Handy–Bessis bounds for the potential −5/r + 4r + r⁴ (three dimensions, ℓ = 0)

A particle in three dimensions has H = p² + V(r), with V = −5/r + 4r + r⁴ and ħ = 2m = 1. Its angular momentum is ℓ = 0. Bound the lowest level of this sector, E₀.

Bounds, including derived ones, are rounded outwards (lower ones down, upper ones up). Widths come from the printed numbers.

The reduced radial function u obeys −u″ + Uu = Eu, with U = V, and vanishes at the origin like r. The lowest state has no node, so μₜ = ∫rᵗ Gu dr, with G = r, are the moments of a positive measure. For a test function Gh, (H − E)Gh = GR with
  R = −h″ − 2r⁻¹h′ + (r⁴ + 4r − 5r⁻¹ − E)h.
At E = E₀, ∫GRu dr = 0. Taking h = rᵗ gives
  μₜ₊₄ + 4μₜ₊₁ − Eμₜ − 5μₜ₋₁ − t(t + 1)μₜ₋₂ = 0
With μ₀ = 1, in terms of E, μ₁, μ₋₁, μ₂ and μ₃,
  μ₄ = E − 4μ₁ + 5μ₋₁
  μ₅ = 5 + Eμ₁ + 2μ₋₁ − 4μ₂
  μ₆ = 6 + 5μ₁ + Eμ₂ − 4μ₃
  μ₇ = −4E + 28μ₁ − 20μ₋₁ + 5μ₂ + Eμ₃

Their Hankel matrix must be positive, also when weighted by r⁻¹. For instance,
  μ₂μ₄ − μ₃² = Eμ₂ − 4μ₁μ₂ + 5μ₂μ₋₁ − μ₃² ≥ 0
  μ₃μ₅ − μ₄² = −E² + 8Eμ₁ + 5μ₃ − 10Eμ₋₁ − 16μ₁² + Eμ₁μ₃ + 40μ₁μ₋₁ − 4μ₂μ₃ + 2μ₃μ₋₁ − 25μ₋₁² ≥ 0
Where that fails, some h has R > 0, which the integral above forbids at E₀. At E = −5.5,
  h = r⁴ − 5r³ + 10r² − 9.5r + 3.77
  h′ = 4r³ − 15r² + 20r − 9.5
  h″ = 12r² − 30r + 20
  R = r⁸ − 5r⁷ + 10r⁶ − 5.5r⁵ − 10.73r⁴ + 7.5r³ + 22r² − 27.17r + 8.235 + 0.15r⁻¹
R is positive for r > 0, with minimum 0.10 at r ≈ 0.719. As h > 0 too, the local energy E + R/h exceeds E, and E₀ > −5.5 (Barta).
At E = −1,
  h = r⁴ + 200r³ − 900r² + 1400r − 720
  h′ = 4r³ + 600r² − 1800r + 1400
  h″ = 12r² + 1200r − 1800
  R = r⁸ + 200r⁷ − 900r⁶ + 1404r⁵ + 81r⁴ − 3405r³ + 3680r² + 620r − 2320 + 800r⁻¹
R is positive for r > 0, with minimum 53 at r ≈ 0.646. Here h changes sign at r ≈ 1.11. Kept only where h < 0, so that hR < 0, the test function is a trial state of energy below E, so E₀ < −1.
The table has the best bounds found as more moments are used, each with an exactly checked h. Diagonalization guides the search for E. The interval's width is relative to the first excitation energy in this sector, E₁ − E₀ ≈ 11.9.

moments up to | matrix size | E₀ | width | seconds
r⁴ | 3 | none | — | 0.01
r⁶ | 4 | ≥ −22.5 | — | 0.03
r⁸ | 5 | [−5.1, −1.9] | 0.27 | 0.03
r¹⁰ | 6 | [−3.855, −3.73] | 0.011 | 0.04
r¹² | 7 | [−3.854, −3.836] | 0.0015 | 0.06
r¹⁴ | 8 | [−3.8438, −3.84284] | 8.1×10⁻⁵ | 0.09
r¹⁶ | 9 | [−3.842971, −3.84284] | 1.1×10⁻⁵ | 0.1
r²⁰ | 11 | [−3.8429310, −3.8429300] | 8.4×10⁻⁸ | 0.2

With moments up to r¹⁰: without the matrix weighted by r⁻¹, only E₀ ≥ −4.26 is found. Any positive factor may multiply both the measure and the test function, which changes the recursion. With moments up to r¹⁰, and factors scaled to the diagonalized state's size:

factor | E₀ | width
exp(−r) | [−3.866, −3.833] | 0.0028
exp(−3r) | [−3.8462, −3.834] | 0.0010
exp(−8r) | [−3.93, −3.40] | 0.045
exp(−r²) | [−3.91, −3.71] | 0.017
exp(−3r²) | [−141.7, −3.65] | 12
exp(−6r²) | ≤ −2.5 | —

With the factor exp(−3r),
  R = −h″ + (6 − 2r⁻¹)h′ + (r⁴ + 4r − 9 + r⁻¹ − E)h
  μₜ₊₄ + 4μₜ₊₁ − [9 + E]μₜ + (6t + 1)μₜ₋₁ − t(t + 1)μₜ₋₂ = 0
At E = −3.9,
  h = r⁴ − 3r³ − 2r² + 4.7r + 9.7
  h′ = 4r³ − 9r² − 4r + 4.7
  h″ = 12r² − 18r − 4
  R = r⁸ − 3r⁷ − 2r⁶ + 8.7r⁵ − 7.4r⁴ + 32.3r³ − 48r² + 24.83r − 4.57 + 0.3r⁻¹
R is positive for r > 0, with minimum 0.042 at r ≈ 0.663. Also h > 0, so E₀ > −3.9.
At E = −3.8,
  h = r⁴ + 300r³ + 440r² − 780r − 1550
  h′ = 4r³ + 900r² + 880r − 780
  h″ = 12r² + 1800r + 880
  R = r⁸ + 300r⁷ + 440r⁶ − 776r⁵ − 355.2r⁴ + 225r³ + 272r² − 24r − 40 + 10r⁻¹
R is positive for r > 0, with minimum 12 at r ≈ 0.277. Here h changes sign at r ≈ 1.74, so E₀ < −3.8.

moments up to | E₀ with this factor | width | seconds
r⁴ | ≥ −5.0 | — | 0.03
r⁶ | [−4.7, −3.55] | 0.097 | 0.04
r⁸ | [−3.888, −3.810] | 0.0066 | 0.04
r¹⁰ | [−3.8462, −3.834] | 0.0010 | 0.05
r¹² | [−3.8443, −3.84262] | 1.4×10⁻⁴ | 0.06
r¹⁴ | [−3.842960, −3.84274] | 1.8×10⁻⁵ | 0.08
r¹⁶ | [−3.842957, −3.8429267] | 2.5×10⁻⁶ | 0.1
r²⁰ | [−3.8429311, −3.8429303] | 6.7×10⁻⁸ | 0.1

Together, these bounds put E₀ in [−3.8429310, −3.8429303].

Perturbation theory about the Coulomb potential −6/r, whose lowest state is r exp(−3r), multiplies that state by 1 + h₁ + h₂ + …, with
  h₁ = (540r − 410r² − 50r³ − 45r⁴ − 36r⁵)/1080
  h₂ = (2634650r² − 2646550r³ + 1772325r⁴ + 496980r⁵ + 355680r⁶ + 419580r⁷ + 95175r⁸ + 39960r⁹ + 11664r¹⁰)/20995200
Its partial sums, of the terms as rounded, compare with the best bounds on E₀ as follows.

order | energy term | sum | (sum − nearer bound)/(E₁ − E₀)
0 and 1 | −67/18 ≈ −3.722 | −3.722 | 0.010
2 | ≈ −0.253 | −3.975 | −0.011
3 | ≈ 0.703 | −3.272 | 0.048
4 | ≈ −6.300 | −9.572 | −0.48
5 | ≈ 130.288 | 120.716 | 10

Let E* be the lowest level for ℓ = 1. With test functions r² exp(−3r) h,
  R = −h″ + (6 − 4r⁻¹)h′ + (r⁴ + 4r − 9 + 7r⁻¹ − E)h
  μₜ₊₄ + 4μₜ₊₁ − [9 + E]μₜ + (6t + 7)μₜ₋₁ − t(t + 3)μₜ₋₂ = 0
  μ₄ = 9 + E − 4μ₁ − 7μ₋₁
  μ₅ = −13 + 9μ₁ + Eμ₁ + 4μ₋₁ − 4μ₂
  μ₆ = 10 − 19μ₁ + 9μ₂ + Eμ₂ − 4μ₃
At E = 5,
  h = r⁴ − 5r³ + 6r² + 0.2r + 1.9
  h′ = 4r³ − 15r² + 12r + 0.2
  h″ = 12r² − 30r + 12
  R = r⁸ − 5r⁷ + 6r⁶ + 4.2r⁵ − 32.1r⁴ + 125r³ − 236.2r² + 208.8r − 84 + 12.5r⁻¹
R is positive for r > 0, with minimum 0.092 at r ≈ 0.450. Also h > 0, so E* > 5.
At E = 5.9,
  h = r⁴ + 20r³ − 20r² − 26r − 13
  h′ = 4r³ + 60r² − 40r − 26
  h″ = 12r² + 120r − 40
  R = r⁸ + 20r⁷ − 20r⁶ − 22r⁵ + 52.1r⁴ − 347r³ + 666r² − 404.6r + 55.7 + 13r⁻¹
R is positive for r > 0, with minimum 3.9 at r ≈ 0.567. Here h changes sign at r ≈ 1.78, so E* < 5.9.
Moments up to r²⁰ put E* in [5.333754, 5.3337678], and E* − E₀ in [9.1766843, 9.1766988].